A particle in a floor plan of 15 rectangles

A · B C ·
D E F G H
I J K L ·
M N O · ·

The columns are 4, 4, 4, 1 and 4 wide, and the rows, from the top, 3, 4, 2 and 1 high. Bound the lowest eigenvalue λ of the continuum −∇² in the lettered region, with ψ = 0 on its walls. Which shared edges matter most to the lower bound?

Bounds are rounded outwards (lower ones down, upper ones up). Gaps, losses and percentages come from the printed bounds.

Enlarging the region lowers λ, so the enclosing 17×10 box gives λ ≥ π²(1/289 + 1/100) ≥ 0.1328. Rounding it into a disc of the same area 133 also lowers it (Faber–Krahn), so λ ≥ 2.4048²π/133 ≥ 0.1366. Along a wall-to-wall chord of length ℓ, the kinetic energy is at least π²/ℓ² per unit probability. Summed over the axis-parallel chords through a point, 1/ℓ² is 1/289 + 1/100 = 389/28900 in D and F; 1/289 + 1/81 = 370/23409 in G; 1/169 + 1/100 = 269/16900 in I and K; 1/144 + 1/100 = 61/3600 in M and O; 1/169 + 1/81 = 250/13689 in L; 1/289 + 1/49 = 338/14161 in E; and no less in A, B, C, H, J and N. So λ ≥ 389π²/28900 ≥ 0.1328.

The inscribed 12×7 rectangle DEFIJKMNO gives λ ≤ 193π²/7056 ≤ 0.2700. A better trial state mixes the normalized ground states of four rectangles, each extended by zero: u₁ on DEFIJKMNO (12×7, level 0.2700), u₂ on BCFGKL (5×9, level 0.5167), u₃ on ADIM (4×10, level 0.7156) and u₄ on BFKO (4×10, level 0.7156). Where they overlap, (∫uᵢuⱼ, ∫∇uᵢ·∇uⱼ) is (0.232, 0.00254) for u₁u₂; (0.302, 0.0506) for u₁u₃; (0.303, 0.0505) for u₁u₄; (0.914, 0.450) for u₂u₄. These are rounded to the safe side, and ψ = 10u₁ + 3u₂ + u₃ − u₄ has ∫ψ² ≥ 119.416 and ∫|∇ψ|² ≤ 30.5359, so λ ≤ 0.2558.

Hersch's method gives each shared edge its own number p, and adds p∫ψ² over that edge to the energy on one side and −p∫ψ² on the other, which changes nothing in total. Each rectangle then separates into intervals with these Robin coefficients at their ends (∞ at walls), and λ is at least the lowest rectangle's level. The table gives each interval's two coefficients and its ground state, with rounded constants and coordinates measured within the rectangle, and adds up the exact levels, each rounded down.

rectangle | x ends: ground state | y ends: ground state | level ≥
A | (∞, ∞): sin(πx/4) | (−0.66, ∞): sinh(0.631(3−y)) | 0.616 − 0.398 = 0.218
B | (∞, 0.77): sin(0.617x) | (−0.48, ∞): sinh(0.400(3−y)) | 0.380 − 0.161 = 0.219
C | (−0.77, ∞): sin(0.812(1−x)) | (−0.69, ∞): sinh(0.665(3−y)) | 0.659 − 0.443 = 0.216
D | (∞, −0.11): sin(0.307x) | (0.12, 0.66): sin(0.352(4−y) + 0.49) | 0.093 + 0.124 = 0.217
E | (0.11, −0.08): sinh(0.0354x + 0.33) | (0.14, ∞): sin(0.466(4−y)) | −0.002 + 0.216 = 0.214
F | (0.08, 0.4): cos(0.298x − 0.26) | (0.19, 0.48): cos(0.356y − 0.49) | 0.088 + 0.126 = 0.214
G | (−0.4, 0.64): sinh(0.122(1−x) + 0.19) | (0.7, 0.69): cos(0.482y − 0.97) | −0.015 + 0.232 = 0.217
H | (−0.64, ∞): sinh(0.632(4−x)) | (∞, ∞): sin(πy/4) | −0.400 + 0.616 = 0.216
I | (∞, −0.21): sin(0.170x) | (0.94, −0.12): sin(0.434y + 0.43) | 0.029 + 0.188 = 0.217
J | (0.21, 0.02): cos(0.216x − 0.77) | (0.93, −0.14): sin(0.413y + 0.42) | 0.046 + 0.170 = 0.216
K | (−0.02, 0.81): sin(0.290(4−x) + 0.34) | (0.98, −0.19): sin(0.367y + 0.36) | 0.083 + 0.135 = 0.218
L | (−0.81, ∞): sin(0.741(1−x)) | (∞, −0.7): sinh(0.570y) | 0.548 − 0.326 = 0.222
M | (∞, −0.19): sin(0.207x) | (∞, −0.94): sin(0.422y) | 0.042 + 0.177 = 0.219
N | (0.19, −0.01): cos(0.186x − 0.80) | (∞, −0.93): sin(0.455y) | 0.034 + 0.207 = 0.241
O | (0.01, ∞): sin(0.399(4−x)) | (∞, −0.98): sin(0.244y) | 0.159 + 0.059 = 0.218

Hence λ ≥ 0.214, set by E and F. Subdividing tightens this. Each row below uses the optimal p on its grid for the lower bound, and Rayleigh–Ritz with piecewise biquadratic functions for the upper one. Graded parts grow as 1:3:5:… from both ends.

parts per side | numbers p | functions | lower | upper | gap/upper | time
1 | 20 | 41 | 0.216 | 0.235 | 8.1% | 6 ms
2 equal | 100 | 201 | 0.222 | 0.233 | 4.7% | 20 ms
4 equal | 440 | 881 | 0.2264 | 0.2313 | 2.1% | 40 ms
8 equal | 1840 | 3681 | 0.2287 | 0.2309 | 0.95% | 0.2 s
8 graded | 1840 | 3681 | 0.2296 | 0.2307 | 0.48% | 0.2 s
16 graded | 7520 | 15041 | 0.23035 | 0.23065 | 0.13% | 0.9 s

The certificate's 0.214 closes 82% of the gap between Faber–Krahn's 0.1366 and the upper bound 0.23065.

The undivided rectangles give 0.2167 with optimal p. Here one edge at a time is held at p = 0, a plain Neumann cut, and the others are re-optimized.

edge | size of its best p | λ ≥ | loss
J–N | 0.94 | 0.1646 | 0.0521
K–O | 0.98 | 0.1782 | 0.0385
B–F | 0.48 | 0.1801 | 0.0366
F–G | 0.40 | 0.1885 | 0.0282
G–H | 0.64 | 0.1936 | 0.0231
F–K | 0.19 | 0.2003 | 0.0164
I–M | 0.94 | 0.2030 | 0.0137
E–J | 0.15 | 0.2032 | 0.0135
A–D | 0.66 | 0.2056 | 0.0111
B–C | 0.77 | 0.2082 | 0.0085
K–L | 0.81 | 0.2086 | 0.0081
E–F | 0.08 | 0.2100 | 0.0067
D–E | 0.11 | 0.2131 | 0.0036
I–J | 0.22 | 0.2134 | 0.0033

No other edge costs more than the last row.